Free energy of a lattice gas with plaquette interactions

Each site of the infinite square lattice is empty (0) or occupied (1). Every 2×2 block has Boltzmann weight 1 with no particle, one particle, three particles or four particles; 2 with just an adjacent pair; and is otherwise forbidden. Bound κ = lim Z^(1/N), where Z sums these weights on a rectangle of N sites with free boundaries. The free energy per site is −kT ln κ.

Bounds are rounded outwards (lower ones down, upper ones up). Gaps and percentages come from the printed numbers.

Let λₙ and μₙ be the growth factors of Z per row on an open strip and on a cylinder, with rows of n sites. Building Z column by column instead uses a matrix S that is symmetric, because the weights are mirror symmetric. Rayleigh's principle for S, with half of a strip as trial vector, gives κ^(n−m) ≥ λₙ/λₘ for odd m < n, and tr Sⁿ gives κⁿ ≤ μₙ for even n (Calkin–Wilf).

Each growth factor is the top eigenvalue of a transfer matrix T. Rows equivalent under spatial symmetry or exchanging 0 with 1 form one class. Entry (i, j) sums the weights of all rows of class j that can follow one of class i. Rows that are forbidden, or that nothing can follow, are left out.

Strip of 1, on 0 alone: λ₁ = 2.
Strip of 2, on 00, 01: T = [3 2; 2 2], so λ₂ = (5 + √17)/2 ≈ 4.5616.
Cylinder of 2, joined both ways round, on 00, 01: T = [5 2; 2 4], so μ₂ = (9 + √17)/2 ≈ 6.5616.
Strip of 3, on 000, 001, 010: T = [5 6 2; 3 4 2; 2 4 4] has the characteristic factor x² − 13x + 26, so λ₃ = (13 + √65)/2 ≈ 10.531.
Cylinder of 3, on 000, 001: T = [9 9; 3 8], so μ₃ = (17 + √109)/2 ≈ 13.720.
Strip of 4, on 0000, 0001, 0010, 0011, 0101, 0110: T = [9 10 6 4 2 3; 5 5 6 3 2 2; 3 6 6 2 4 2; 4 6 4 2 2 2; 2 4 8 2 8 0; 3 4 4 2 0 4] maps (44, 29, 28, 25, 29, 20) to (1072, 706, 680, 610, 710, 490), so 680/28 ≤ λ₄ ≤ 490/20. Numerically, λ₄ ≈ 24.367.
Cylinder of 4, on 0000, 0001, 0011, 0101: T = [17 20 8 2; 5 14 4 4; 4 8 6 0; 2 16 0 16] maps (25, 13, 8, 17) to (783, 407, 252, 530), so 530/17 ≤ μ₄ ≤ 252/8. Numerically, μ₄ ≈ 31.305.
Strip of 5, on 00000, 00001, 00010, 00011, 00100, 00101, 00110, 01001, 01010, 01110: T = [17 18 10 12 5 6 8 6 2 5; 9 7 11 9 3 4 7 6 2 2; 5 11 6 5 4 10 4 6 4 4; 6 9 5 7 4 6 5 4 2 3; 5 6 8 8 4 8 4 4 4 2; 3 4 10 6 4 12 2 4 8 2; 4 7 4 5 2 2 6 6 0 2; 3 6 6 4 2 4 6 12 0 0; 2 4 8 4 4 16 0 0 16 4; 5 4 8 6 2 4 4 0 4 4] maps (50, 32, 31, 27, 28, 29, 19, 21, 31, 22) to (2824, 1823, 1739, 1525, 1578, 1624, 1081, 1174, 1744, 1248), so 1174/21 ≤ λ₅ ≤ 1823/32. Numerically, λ₅ ≈ 56.413.
Cylinder of 6, on 000000, 000001, 000011, 000101, 000111, 001001, 001011, 010101: T = [65 102 60 30 24 15 24 2; 17 51 28 34 13 12 24 4; 10 28 27 8 8 12 18 0; 5 34 8 60 12 4 16 16; 8 26 16 24 14 2 8 4; 5 24 24 8 2 24 32 0; 4 24 18 16 4 16 28 0; 2 24 0 96 12 0 0 64] maps (58, 28, 16, 24, 16, 15, 14, 34) to (9319, 4538, 2548, 3830, 2526, 2378, 2272, 5460), so 2526/16 ≤ μ₆ ≤ 2272/14. Numerically, μ₆ ≈ 160.61.

Each eigenvalue lies between a Rayleigh quotient and the largest ratio (Tv)ᵢ/vᵢ of a positive vector (Collatz–Wielandt), and what follows uses those enclosures unrounded, or the exact values. The table skips some odd n, takes the best m, and gives the least gap so far in ln κ over the estimated entropy, Δ ≈ 0.50 per site.
n | m | κ ≥ | κ ≤ | gap/Δ | time
2 | 1 | 2.2807 | 2.5616 | 23% | <0.01 s
3 | 1 | 2.2946 | – | 22% | <0.01 s
4 | 3 | 2.3138 | 2.3654 | 4.4% | <0.01 s
5 | 3 | 2.3144 | – | 4.4% | <0.01 s
6 | 5 | 2.3154 | 2.3315 | 1.4% | <0.01 s
8 | 7 | 2.3156 | 2.3218 | 0.53% | <0.01 s
10 | 9 | 2.3156 | 2.3183 | 0.23% | <0.01 s
12 | 11 | 2.3157 | 2.3169 | 0.10% | 0.04 s
14 | 13 | 2.31570 | 2.31627 | 0.049% | 0.1 s
16 | 15 | 2.31570 | 2.31599 | 0.025% | 0.5 s

Altogether 0.83971 ≤ ln κ ≤ 0.83984. Averaging each interaction independently, like Pauling, gives κ ≈ 2 × 9/8 = 2.2500, whose logarithm lies 5.8% of Δ below the lower bound.